Lehmann's and Ritz's bounds from two functions for a Hulthén potential with exponential terms

(a) A particle in three dimensions has H = −∇² + V with V = −6/(e^r − 1) − 2e^(−r) (ħ²/2m = 1). E₀ < E₁ < … are its levels among s states. Enclose E₀ and E₁ with 2 × 2 matrices.
(b) As in (a), with V = −6/(e^r − 1) − 10e^(−r).

Bounds, including those on roots, are rounded outwards (lower ones down, upper ones up). Percentage gaps come from the rounded numbers as printed.

(a) On u = rψ, with u(0) = 0, H acts as −u″ + Vu. Put z = 1 − e^(−r) ∈ (0, 1), so that z′ = 1 − z and V = −6/z + 4 + 2z.

Let E₂ mean the edge of the continuum if there is no third level. The Hulthén potential V₀ = −9/z has levels eₙ = −(9 + (n + 1)²)²/(2n + 2)² while (n + 1)² < 9, and a continuum from −9. Since
  z(V − V₀ − 9) = 3 − 5z + 2z² = (1 − z)(3 − 2z) ≥ 0
min–max gives E₂ ≥ −9 + 9 = 0.

Put K = H, and take χ₁ = φ = z e^(−r/2) and χ₂ = zφ. Then Kχ₁ = (−4/z + 7/4 + 2z)φ and Kχ₂ = (−2/z + 2 − 9z/4 + 2z²)φ. Averaging over the normalized φ², ⟨zⁿ⁺¹⟩/⟨zⁿ⟩ = (n + 3)/(n + 4), so ⟨1/z²⟩ = 3, ⟨1/z⟩ = 3/2, ⟨z⟩ = 3/4, ⟨z²⟩ = 3/5, ⟨z³⟩ = 1/2 and ⟨z⁴⟩ = 3/7. Then
  A₁₁ = (χ₁, Kχ₁) = ⟨−4/z + 7/4 + 2z⟩ = −6 + 7/4 + 3/2 = −11/4
  A₁₂ = (χ₁, Kχ₂) = ⟨−2/z + 2 − 9z/4 + 2z²⟩ = −3 + 2 − 27/16 + 6/5 = −119/80
  A₂₂ = (χ₂, Kχ₂) = ⟨−2 + 2z − 9z²/4 + 2z³⟩ = −2 + 3/2 − 27/20 + 1 = −17/20
  B₁₁ = (Kχ₁, Kχ₁) = ⟨16/z² − 14/z − 207/16 + 7z + 4z²⟩ = 48 − 21 − 207/16 + 21/4 + 12/5 = 1737/80
  B₁₂ = (Kχ₁, Kχ₂) = ⟨8/z² − 23/(2z) + 17/2 − 127z/16 − z² + 4z³⟩ = 24 − 69/4 + 17/2 − 381/64 − 3/5 + 2 = 3423/320
  B₂₂ = (Kχ₂, Kχ₂) = ⟨4/z² − 8/z + 13 − 17z + 209z²/16 − 9z³ + 4z⁴⟩ = 12 − 12 + 13 − 51/4 + 627/80 − 9/2 + 12/7 = 2969/560
and the overlaps are S = [[1, 3/4], [3/4, 3/5]]. A is negative definite, with determinant 799/6400.

Write E = −s. Ritz's det(A + sS) = 0 is 240s² − 1720s + 799 = 0, with roots of at least 6.667 and 0.499. Lehmann's det(B + sA) = 0 is 89488s² − 869000s + 495945 = 0, with roots of at most 9.102 and 0.609. The latter is Ritz's method for 1/K on the vectors Kχ, and gives lower bounds on E₀ and E₁, since K has no third negative level.

So −9.102 ≤ E₀ ≤ −6.667 and −0.609 ≤ E₁ ≤ −0.499, gaps of 35% and 1.6% of the numerical spacing. The uncertified numerical values are −7.5099 and −0.5447.

(b) Put z = 1 − e^(−r) ∈ (0, 1), so that z′ = 1 − z and V = −6/z − 4 + 10z.

The Hulthén potential V₀ = −13/z has levels eₙ = −(13 + (n + 1)²)²/(2n + 2)² while (n + 1)² < 13, and a continuum from −13. Since
  z(V − V₀ − 38/3) = 7 − 50z/3 + 10z² = 10(z − 5/6)² + 1/18 ≥ 0
min–max gives E₂ ≥ −121/9 + 38/3 = −7/9.

Put K = H + 7/9, and take χ₁ = φ = z e^(−r) and χ₂ = zφ. Then Kχ₁ = (−3/z − 65/9 + 10z)φ and Kχ₂ = (−2/z + 4 − 110z/9 + 10z²)φ. Averaging over the normalized φ², ⟨zⁿ⁺¹⟩/⟨zⁿ⟩ = (n + 3)/(n + 5), so ⟨1/z²⟩ = 6, ⟨1/z⟩ = 2, ⟨z⟩ = 3/5, ⟨z²⟩ = 2/5, ⟨z³⟩ = 2/7 and ⟨z⁴⟩ = 3/14. Then
  A₁₁ = (χ₁, Kχ₁) = ⟨−3/z − 65/9 + 10z⟩ = −6 − 65/9 + 6 = −65/9
  A₁₂ = (χ₁, Kχ₂) = ⟨−2/z + 4 − 110z/9 + 10z²⟩ = −4 + 4 − 22/3 + 4 = −10/3
  A₂₂ = (χ₂, Kχ₂) = ⟨−2 + 4z − 110z²/9 + 10z³⟩ = −2 + 12/5 − 44/9 + 20/7 = −514/315
  B₁₁ = (Kχ₁, Kχ₁) = ⟨9/z² + 130/(3z) − 635/81 − 1300z/9 + 100z²⟩ = 54 + 260/3 − 635/81 − 260/3 + 40 = 6979/81
  B₁₂ = (Kχ₁, Kχ₂) = ⟨6/z² + 22/(9z) − 110/9 + 7960z/81 − 1750z²/9 + 100z³⟩ = 36 + 44/9 − 110/9 + 1592/27 − 700/9 + 200/7 = 7262/189
  B₂₂ = (Kχ₂, Kχ₂) = ⟨4/z² − 16/z + 584/9 − 1240z/9 + 18580z²/81 − 2200z³/9 + 100z⁴⟩ = 24 − 32 + 584/9 − 248/3 + 7432/81 − 4400/63 + 150/7 = 9958/567
and the overlaps are S = [[1, 3/5], [3/5, 2/5]]. A is negative definite, with determinant 382/567.

Write E = −7/9 − s. Ritz's det(A + sS) = 0 is 567s² − 7380s + 9550 = 0, with roots of at least 11.55 and 1.45. Lehmann's det(B + sA) = 0 is 541485s² − 9064314s + 29620945 = 0, with roots of at most 12.29 and 4.46.

So −13.07 ≤ E₀ ≤ −12.32 and −5.24 ≤ E₁ ≤ −2.22, gaps of 7.2% and 29% of the numerical spacing. The uncertified numerical values are −12.708 and −2.354.